Casimir bounds for Cr₆Ni₄ as a ring of 10 with third-neighbour bonds

Sites 1, 4…8 are Cr³⁺ (s = 3/2); sites 2, 3, 9, 10 are Ni²⁺ (s = 1). H = Σ J Sᵢ·Sⱼ over 20 bonds (model values, cm⁻¹):
J = 20 on 2–3, 2–5, 3–6, 4–5, 5–6, 6–7, 6–9, 7–8, 7–10, 9–10
J = 12 on 1–2, 1–4, 1–8, 1–10, 3–4, 4–7, 5–8, 8–9
J = 4 on 2–9, 3–10
Bound E₀, the lowest of its 331,776 energies, by splitting H into solvable pieces.

Bounds, including those in the coupled state's steps, are rounded outwards (lower ones down, upper ones up). Gaps, the slack and its shares come from the printed numbers.

If H is a sum of pieces, E₀ is at least the sum of their lowest eigenvalues. S(A) sums the spins on the sites A, so S(A)² = Σ s(s+1) + 2Σ Sᵢ·Sⱼ. Two such spins of sizes a and b, coupled to c (written a ⊗ b → c), have S(A)·S(B) = [c(c+1) − a(a+1) − b(b+1)]/2. Images are under (2 10)(3 9)(4 8)(5 7).

Minimizing each bond, E₀ ≥ −4×12×1×(3/2 + 1) − 4×12×(3/2)×(3/2 + 1) − 2×20×1×(1 + 1) − 4×20×1×(3/2 + 1) − 2×4×1×(1 + 1) − 4×20×(3/2)×(3/2 + 1) = −896. That would need S₄·S(1,3,5,7) = −3×3.75 − 2.5 = −13.75, below its minimum −9.75.

A star is a site with some of its neighbours. A linear program shares the couplings among stars:
  4 S₂·S(1,3,5,9) ≥ −4×1×(5 + 1) = −24; likewise S₁₀·S(1,3,7,9)
  12 S₄·S(1,3,5,7) ≥ −12×(3/2)×(11/2 + 1) = −117; likewise S₈·S(1,5,7,9)
  12 S₆·S(3,5,7,9) ≥ −12×(3/2)×(5 + 1) = −108
  8 S₂·S(1,3,5) ≥ −8×1×(4 + 1) = −40; likewise S₁₀·S(1,7,9)
  8 S₅·S(2,4,6) ≥ −8×(3/2)×(4 + 1) = −60; likewise S₇·S(6,8,10)
  8 S₃·S(2,6) ≥ −8×1×(5/2 + 1) = −28; likewise S₉·S(6,10)
Pairs in several pieces get their full J: 8 + 4 = 12 on 1–2; 2×8 + 4 = 20 on 2–3, 2–5; 12 + 8 = 20 on 3–6, 4–5, 5–6 (and pairs equivalent by symmetry). So E₀ ≥ −2×24 − 2×117 − 108 − 2×40 − 2×60 − 2×28 = −646. Bicliques such as S(1,3)·S(2,4,10) gain nothing.

Any state's mean energy bounds E₀ from above. A collinear state with 2, 4, 6, 8, 10 down satisfies every bond and gives −4×45 − 4×30 − 4×27 − 2×20 − 4×18 − 2×4 = −528. In a coupled state Sᵢ acts as gᵢS(A) (projection theorem), with g = 1 at first. Joining A to B adds the energy K times the product S(A)·S(B), where K = Σ J gᵢgⱼ over the bonds between them:
  Align S(1,3,5,9) to 5: g = 1/5 for s = 1 and 3/10 for s = 3/2.
  Align S(4,6,8,10) to 11/2: g = 2/11 for s = 1 and 3/11 for s = 3/2.
  S(4,6,8,10) with S₇, 11/2 ⊗ 3/2 → 4: product (20 − 35.75 − 3.75)/2 = −9.75, K = 12×(3/11) + 2×20×(3/11) + 20×(2/11) = 196/11, energy −1911/11; g scales by (35.75 − 9.75)/20 = 13/10 and −3/10.
  S₂ with S(4,6,7,8,10), 1 ⊗ 4 → 5: product (30 − 2 − 20)/2 = 4, K = 0, energy 0; g scales by (2 + 4)/30 = 1/5 and 4/5.
  S(1,3,5,9) with S(2,4,6,7,8,10), 5 ⊗ 5 → 0: product (0 − 30 − 30)/2 = −30, K > 14.56581, energy < −436.974.
So E₀ ≤ −1911/11 − 436.974 < −610.70, with S = 0.

method | certified E₀ | relative gap to −623.72
20 bonds | ≥ −896.00 | 44%
+ 110 stars | ≥ −646.00 | 3.6%
+ 50 bicliques | ≥ −646.00 | 3.6%
+ mixtures of S(A)², S(B)², S(A)·S(B) (0.4 s) | ≥ −646.00 | 3.6%
SDP, ⟨O†O⟩ ≥ 0 for O linear in the spins (25 moments, <0.1 s) | ≥ −926.55 | 49%
SDP, O quadratic (560 moments, 0.4 s) | ≥ −624.67 | 0.15%
collinear | ≤ −528.00 | 15%
coupled | ≤ −610.70 | 2.1%
matrix-product state (80 multiplets kept, S = 0, 0.6 s) | ≤ −623.72 | 0

Uncertified ⟨Sᵢ·Sⱼ⟩, averaged over images, in the matrix-product state (coupled state in brackets): −1.75 (−1.75) on 1–2, −2.66 (−2.55) on 1–4, −1.29 (−1.17) on 2–3, −1.81 (−1.79) on 2–5, −1.00 (−1.17) on 2–9, −1.72 (−1.70) on 3–4, −1.81 (−1.70) on 3–6, −2.73 (−2.61) on 4–5, −2.46 (−2.61) on 4–7, −2.60 (−2.61) on 5–6. The last split's slack, −623.72 + 646 = 22.28, divides among its pieces by how far their means in that state (from unrounded correlations) exceed their minima:
piece | mean | minimum | share with images
8 S₃·S(2,6) | −24.8 | −28 | 29%
8 S₅·S(2,4,6) | −57.1 | −60 | 26%
12 S₄·S(1,3,5,7) | −114.86 | −117 | 19%
8 S₂·S(1,3,5) | −38.8 | −40 | 11%
12 S₆·S(3,5,7,9) | −105.8 | −108 | 10%
4 S₂·S(1,3,5,9) | −23.41 | −24 | 5%